A sum of squares for spinless fermions on the complete bipartite graph of 2 + 4 sites

The c are fermion operators, and n = c†c. There are N particles. Enclose the lowest eigenvalue E₀ of
  H = −2n₁n₃ − 2n₁n₄ − 2n₁n₅ − 2n₁n₆ − 2n₂n₃ − 2n₂n₄ − 2n₂n₅ − 2n₂n₆ − (3c†₁c₃ + 3c†₁c₄ + 3c†₁c₅ + 3c†₁c₆ + 3c†₂c₃ + 3c†₂c₄ + 3c†₂c₅ + 3c†₂c₆ + h.c.); N = 2

Bounds are rounded outwards (lower ones down, upper ones up). Unless stated otherwise, percentages come from the rounded numbers as printed.

The aim is to write the energy as a constant plus squares A†A, whose means cannot be negative. H is unchanged by complex conjugation and the site permutations (3 4 5 6), (1 2) and (3 4). Average the ground state over the group that these generate, and write ≃ between operators that then have equal means. Then H ≃ −48c†₁c₃ − 16n₁n₃. Take
  A₁ = 3c₁ + 3c₂ − 2c₃ − 2c₄ − 2c₅ − 2c₆
    A₁†A₁ = 9n₁ + 9n₂ + 4n₃ + 4n₄ + 4n₅ + 4n₆ + (9c†₁c₂ − 6c†₁c₃ − 6c†₁c₄ − 6c†₁c₅ − 6c†₁c₆ − 6c†₂c₃ − 6c†₂c₄ − 6c†₂c₅ − 6c†₂c₆ + 4c†₃c₄ + 4c†₃c₅ + 4c†₃c₆ + 4c†₄c₅ + 4c†₄c₆ + 4c†₅c₆ + h.c.) ≃ 18n₁ + 16n₃ + 18c†₁c₂ − 96c†₁c₃ + 48c†₃c₄
  A₂ = 3c†₁ + 3c†₂ + 2c†₃ + 2c†₄ + 2c†₅ + 2c†₆
    A₂†A₂ = 34 − 9n₁ − 9n₂ − 4n₃ − 4n₄ − 4n₅ − 4n₆ − (9c†₁c₂ + 6c†₁c₃ + 6c†₁c₄ + 6c†₁c₅ + 6c†₁c₆ + 6c†₂c₃ + 6c†₂c₄ + 6c†₂c₅ + 6c†₂c₆ + 4c†₃c₄ + 4c†₃c₅ + 4c†₃c₆ + 4c†₄c₅ + 4c†₄c₆ + 4c†₅c₆ + h.c.) ≃ 34 − 18n₁ − 16n₃ − 18c†₁c₂ − 96c†₁c₃ − 48c†₃c₄
  A₃ = 2n₂c†₆ + 3n₆c†₂
    A₃†A₃ = 4n₂ + 9n₆ − 13n₂n₆ − (6c†₂c₆ + h.c.) ≃ 4n₁ + 9n₃ − 12c†₁c₃ − 13n₁n₃
  (Σn − 2) ≃ −2 + 2n₁ + 4n₃, whose mean is 0
Let W = A₁†A₁ + A₂†A₂ + 8A₃†A₃ − 18(Σn − 2), and compare it with the energy term by term:
operator | coefficient in W | in 6H
c†₁c₃ | −96 − 96 + 8·(−12) = −288 | −288
n₁n₃ | 8·(−13) = −104 | −96
n₁ | 18 − 18 + 8·4 − 18·2 = −4 | 0
c†₁c₂ | 18 − 18 = 0 | 0
n₃ | 16 − 16 + 8·9 − 18·4 = 0 | 0
c†₃c₄ | 48 − 48 = 0 | 0
1 | 34 − 18·(−2) = 70 | 0
So 6H ≃ W − 70 + 4n₁ + 8n₁n₃. As ⟨W⟩ ≥ 0 and products of n's have means in [0, 1] and the other terms in [−½, ½], E₀ ≥ −35/3 ≥ −11.6667.

For an upper bound, take the state (unnormalized; a ket lists its sites' occupations, and its own creation operators stand in the order of those sites):
  5|110000⟩ + 2|101000⟩ + 2|100100⟩ + 2|100010⟩ + 2|100001⟩ − 2|011000⟩ − 2|010100⟩ − 2|010010⟩ − 2|010001⟩ on sites 1, 2, 3, 4, 5 and 6, with ⟨c†₁c₃⟩ = ⟨c†₁c₄⟩ = ⟨c†₁c₅⟩ = ⟨c†₁c₆⟩ = ⟨c†₂c₃⟩ = ⟨c†₂c₄⟩ = ⟨c†₂c₅⟩ = ⟨c†₂c₆⟩ = 10/57, ⟨n₁n₃⟩ = ⟨n₁n₄⟩ = ⟨n₁n₅⟩ = ⟨n₁n₆⟩ = ⟨n₂n₃⟩ = ⟨n₂n₄⟩ = ⟨n₂n₅⟩ = ⟨n₂n₆⟩ = 4/57
This gives −48·(10/57) = −160/19 from the hopping and −16·(4/57) = −64/57 from the interaction. So ⟨H⟩ = −544/57 ≤ −9.5438.

Hence −11.6667 ≤ E₀ ≤ −9.5438, a gap of 25% of the energy that the trial state gains by hopping (8.421). Numerically (uncertified) E₀ ≈ −9.5440, so the lower bound has over 99% of the slack. Of the unrounded lower bound's slack in the ground state, in shares rounded to add up, the squares in turn hold 1%, 1%, 81%, and the leftover terms 17%, on average over the degenerate ground states.